Spin-3/2 Ising model on the close-packed bilayer, with J₁, J₁′, J₂, h and D

The infinite close-packed bilayer consists of the integer points (x, y, z) with z = 0 or 1 and x − y ≡ z mod 3, with metric R² = x² + xy + y² + 2z². Each site has a doubled spin S = ±1 or ±3, and H = Σ J SᵢSⱼ + Σ D Sᵢ² − Σ h Sᵢ, counting each pair once, with couplings labelled by symmetry class.

class | R² | example | pairs per site
1 | 3 | (0,0,0) to (1,1,0), Δz = 0 | 3
1′ | 3 | (0,0,0) to (1,0,1), Δz = ±1 | 3/2
2 | 6 | (0,0,0) to (0,2,1) | 3/2

Bound the ground-state energy per site, E₀, for (J₁, J₁′, J₂, h, D) = (8, 4, −3, 22, 16), (6, 3, 2, 120, 10), (12, 12, 2, 215, 20) and (6, 4, 1, 11, 5).

With spatial averages M = ⟨S⟩, Q = ⟨S²⟩ and C = ⟨SᵢSⱼ⟩, the energy per site is E = 3J₁C₁ + (3/2)J₁′C₁′ + (3/2)J₂C₂ − hM + DQ. An inequality that holds in every state of a small cluster can be averaged over all the cluster's symmetry images. That makes it a linear constraint on these moments in any configuration, periodic or not. Below, a, b, c, … are the values on a cluster's sites, in order, and brackets give the classes of their pairs. Each step adds a constraint that the last optimum violates, and minimizes E again. The steps were picked from a wider search, with the final certificate known.

For (8, 4, −3, 22, 16), E = −22M + 16Q + 24C₁ + 6C₁′ − (9/2)C₂. Term by term, E ≥ −721/2 at the moments (M, Q, C₁, C₁′, C₂) = (3, 1, −9, −9, 9).
On the site a (0,0,0), ⟨(a−2)²⟩ = 4 − 4M + Q ≥ 1, as the sum is odd, so L₁ = 3 − 4M + Q ≥ 0. It was −8 at the last optimum; now linear programming gives E ≥ −633/2 at (1, 1, −9, −9, 9).
On (0,0,0), (1,1,0) [in class 1], (a+b−1)² ≥ 1 gives L₂ = −2M + Q + C₁ ≥ 0. It was −10; now E ≥ −393/2 at (−3, 3, −9, −9, 9).
On the sites of L₂, (a+b+1)² ≥ 1 gives L₃ = 2M + Q + C₁ ≥ 0. It was −12; now E ≥ −333/2 at (0, 9, −9, −9, 9).
On the equilateral triangle a (0,0,0), b (1,1,0), c (−1,2,0) [all pairs in class 1], (a+b+c−2)² ≥ 1 gives L₄ = 1 − 4M + Q + 2C₁ ≥ 0. It was −8; now E ≥ −205/2 at (0, 1, −1, −9, 9).
On (0,0,0), (0,2,1) [in class 2], (a−b+1)² ≥ 1 gives L₅ = Q − C₂ ≥ 0. It was −8; now E ≥ −193/2 at (−1, 9, −7, −9, 9).
On the regular tetrahedron a (2,−1,0), b (0,0,0), c (1,1,0), d (1,0,1) [ab, ac, bc in class 1; ad, bd, cd in 1′], ⟨(a+b+c+d−1)²⟩ = 1 − 8M + 4Q + 6C₁ + 6C₁′ ≥ 1, so L₆ = −4M + 2Q + 3C₁ + 3C₁′ ≥ 0. It was −26; now E ≥ −89/2 at (−1, 9, −7, −1/3, 9).
On a (0,0,0), b (1,1,0), c (−1,2,0), d (1,0,1), e (0,2,1) [ab, ac, bc, de in 1; ad, bd, be, ce in 1′; ae, cd in 2], ⟨(a+b+c−d−e)²⟩ = 5Q + 8C₁ − 8C₁′ − 4C₂ ≥ 1, so L₇ = −1 + 5Q + 8C₁ − 8C₁′ − 4C₂ ≥ 0. It was −136/3; now E ≥ 1/2 at (1/2, 1, 0, 0, 1).
The certificate is E − 1/2 = (3/4)L₄ + (3/8)L₅ + (19/4)L₆ + (33/32)L₇ + (7/32)(−1 + Q), in which no term is negative. From above, a search of periodic cells suggests S = −1 at (0,0,0), (0,2,1); otherwise S = +1, with periods (2,2,0), (−2,4,0) (8-site cell). Per cell SᵢSⱼ sums to 0 over 24, 0 over 12 and 12 over 12 pairs, which matches the optimum, so E₀ = 1/2.
Relative to the ordering energy (a uniformly random configuration’s energy minus this one’s), 80 − 1/2 = 159/2, the gap went 454%, 399%, 248%, 210%, 130%, 122%, 57%, 0, and dropping one constraint reopens it to 2.5% (L₄), 1.7% (L₅), 122% (L₆) or 57% (L₇). The simpler choice of S = −1 where x + y ≡ 0 mod 3; otherwise S = +1 (6-site cell) has moments (1/3, 1, −1/3, 1/9, 1/9), so the certificate's nonzero term is L₅ = 8/9, and it lies (3/8)·(8/9) = 1/3 above the lower bound.

For (6, 3, 2, 120, 10), E = −120M + 10Q + 18C₁ + (9/2)C₁′ + 3C₂. With L₁ to L₇, E ≥ −585/2 at (3, 9, 1, −3, −9).
On the sites of L₄, (a+b+c−6)² ≥ 1 gives L₈ = 35 − 36M + 3Q + 6C₁ ≥ 0. It was −40; now E ≥ −399/2 at (3, 9, 23/3, −9, −9).
On the sites of L₇, ⟨(a+b+c+d+e−8)²⟩ = 64 − 80M + 5Q + 8C₁ + 8C₁′ + 4C₂ ≥ 1, so L₉ = 63 − 80M + 5Q + 8C₁ + 8C₁′ + 4C₂ ≥ 0. It was −536/3; now E ≥ −443/4 at (4/3, 5, −1/3, 43/6, −9).
On the sites of L₄, (a+b+c−4)² ≥ 1 gives L₁₀ = 5 − 8M + Q + 2C₁ ≥ 0. It was −4/3; now E ≥ −328/3 at (5/3, 11/3, 7/3, 26/3, −9).
On the sites of L₆, ⟨(a+b+c−d−3)²⟩ = 9 − 12M + 4Q + 6C₁ − 6C₁′ ≥ 1, so L₁₁ = 4 − 6M + 2Q + 3C₁ − 3C₁′ ≥ 0. It was −53/3; now E ≥ −201/2 at (5/3, 11/3, 7/3, 25/9, 25/9).
The certificate is E + 201/2 = (5/4)L₈ + (3/4)L₉ + (3/2)L₁₀ + (1/2)L₁₁. Take S = +3 where x ≡ 0 mod 3; otherwise S = +1 (6-site cell). Per cell SᵢSⱼ sums to 42 over 18, 25 over 9 and 25 over 9 pairs, which matches the optimum, so E₀ = −201/2.
Relative to the ordering energy, 50 + 201/2 = 301/2, the gap went 128%, 66%, 6.8%, 5.9%, 0, and dropping one constraint reopens it to 9.8% (L₈), 66% (L₉), 1.3% (L₁₀) or 5.9% (L₁₁). For general couplings the multipliers are (2J₁′ + 8D − 12J₁ − 7J₂)/8 on L₁, (2h − 12J₁ − 8J₁′ − 17J₂ − 8D)/24 on L₈, 3J₂/8 on L₉, (24J₁ + 14J₁′ − 7J₂ − 2h + 8D)/8 on L₁₀ and (2J₂ − J₁′)/2 on L₁₁. Varying h alone, the proof holds for 105 ≤ h ≤ 126.

For (12, 12, 2, 215, 20), E = −215M + 20Q + 36C₁ + 18C₁′ + 3C₂. With L₁ to L₁₁, E ≥ −2493/13 at (18/13, 9, −19/13, −35/13, 9).
On the sites of L₆, ⟨(a+b+c+d−5)²⟩ = 25 − 40M + 4Q + 6C₁ + 6C₁′ ≥ 1, so L₁₂ = 12 − 20M + 2Q + 3C₁ + 3C₁′ ≥ 0. It was −132/13; now E ≥ −152 at (5/3, 9, −1/3, 13/9, 37/9).
On the sites of L₆, ⟨(a+b+c+d−7)²⟩ = 49 − 56M + 4Q + 6C₁ + 6C₁′ ≥ 1, so L₁₃ = 24 − 28M + 2Q + 3C₁ + 3C₁′ ≥ 0. It was −4/3; now E ≥ −303/2 at (3/2, 9, −1, 1, 3).
On the regular octahedron a (0,0,0), b (1,1,0), c (−1,2,0), d (1,0,1), e (−1,1,1), f (0,2,1) [ab, ac, bc, de, df, ef in 1; ad, ae, bd, bf, ce, cf in 1′; af, be, cd in 2], ⟨(a+b+c+d+e+f−9)²⟩ = 81 − 108M + 6Q + 12C₁ + 12C₁′ + 6C₂ ≥ 1, so L₁₄ = 40 − 54M + 3Q + 6C₁ + 6C₁′ + 3C₂ ≥ 0. It was −5; now E ≥ −293/2 at (3/2, 3, 2, 2, 8/3).
The certificate is E + 293/2 = 9L₁₀ + (23/8)L₁₂ + (9/8)L₁₃ + L₁₄. Take S = +3 where y + 2z ≡ 0 mod 4; otherwise S = +1 (8-site cell). Per cell SᵢSⱼ sums to 48 over 24, 24 over 12 and 32 over 12 pairs, which matches the optimum, so E₀ = −293/2.
Relative to the ordering energy, 100 + 293/2 = 493/2, the gap went 18%, 2.2%, 2.0%, 0, and dropping one constraint reopens it to 4.3% (L₁₀), 4.7% (L₁₂), 0.61% (L₁₃) or 2.0% (L₁₄). For general couplings the multipliers are (2J₂ + 4D − 6J₁ − J₁′)/4 on L₁, (6J₁ − 3J₁′)/4 on L₁₀, (6J₁ + 7J₁′ + J₂ − h + 4D)/8 on L₁₂, (h − 6J₁ − 3J₁′ − 9J₂ − 4D)/8 on L₁₃ and J₂/2 on L₁₄. Varying J₁′ alone, the proof holds for 61/7 ≤ J₁′ ≤ 12. Below 61/7 the structure is beaten by S = +3 where x ≡ 0 mod 3; otherwise S = +1 (6-site cell), with moments (5/3, 11/3, 7/3, 25/9, 25/9).

For (6, 4, 1, 11, 5), E = −11M + 5Q + 18C₁ + 6C₁′ + (3/2)C₂. With L₁ to L₁₄, E ≥ −171/2 at (−1, 9, −7, −1/3, −9).
On the sites of L₄, ab + ac + bc ≥ −9 in all 4³ states, so L₁₅ = 3 + C₁ ≥ 0. It was −4; now E ≥ −269/6 at (−1/3, 11/3, −3, 1/9, −9).
On the regular tetrahedron a (2,−1,0), b (0,0,0), c (1,1,0), d (1,0,1), add these lines, whose means follow the arrows:
  −2d − 6(a + b + c) → −20M
  3(a² + b² + c²) → 9Q
  6(ab + ac + bc) → 18C₁
  2(ad + bd + cd) → 6C₁′
Over 4⁴ states the least sum is −3, so L₁₆ = 3 − 20M + 9Q + 18C₁ + 6C₁′ ≥ 0. It was −32/3; now E ≥ −10401/242 at (16/121, 837/121, −3, −521/363, −9).
On the sites of L₁₄, ⟨(a+b+c+d+e+f−1)²⟩ = 1 − 12M + 6Q + 12C₁ + 12C₁′ + 6C₂ ≥ 1, so L₁₇ = −2M + Q + 2C₁ + 2C₁′ + C₂ ≥ 0. It was −4072/363; now E ≥ −132/5 at (3/4, 42/5, −3, −8/5, 23/10).
On a (2,−1,0), b (0,0,0), c (−2,1,0), d (1,1,0), e (−1,2,0), f (0,3,0), g (1,0,1), k (−1,1,1), l (0,2,1), add:
  −4(g + k + l) − 8(a + c + f) − 16(b + d + e) → −84M
  7(b² + d² + e²) + 3(a² + c² + f²) + 2(g² + k² + l²) → 36Q
  8(ab + ad + bc + bd + be + ce + de + df + ef) + 4(gk + gl + kl) → 84C₁
  4(ag + bg + bk + ck + dg + dl + ek + el + fl) → 36C₁′
Over 4⁹ states the least sum is −64, so L₁₈ = 16 − 21M + 9Q + 21C₁ + 9C₁′ ≥ 0. It was −31/20; now E ≥ −469/18 at (7/9, 73/9, −3, −29/27, 43/27).
The certificate is E + 469/18 = (22/3)L₁₅ + (1/6)L₁₆ + (3/2)L₁₇ + (2/9)L₁₈. Take S = −3 where 3x + z ≡ 0, 4 mod 9; S = +3 for 1, 3; otherwise S = +1 (6-site cell). Per cell SᵢSⱼ sums to −54 over 18, 1 over 9 and 1 over 9 pairs, and the moments are (1/3, 19/3, −3, 1/9, 1/9), so −469/18 ≤ E₀ ≤ −151/6. The gap, (2/9)·4 = 8/9, comes from L₁₈ = 4. The search did not close it.
Relative to the ordering energy, 25 + 151/6 = 301/6, the gap went 120%, 39%, 36%, 2.5%, 1.8%, and dropping one constraint widens it to 41% (L₁₅), 3.0% (L₁₆), 35% (L₁₇) or 2.5% (L₁₈). The simpler choice of S = −3 where x + y ≡ 0 mod 2; otherwise S = +3 (4-site cell) has moments (0, 9, −3, −3, 9), so the certificate's nonzero terms are L₁₆ = 12, L₁₇ = 6 and L₁₈ = 7, and it lies (1/6)·12 + (3/2)·6 + (2/9)·7 = 113/9 above the lower bound.

The searches whose results were kept took 1 s.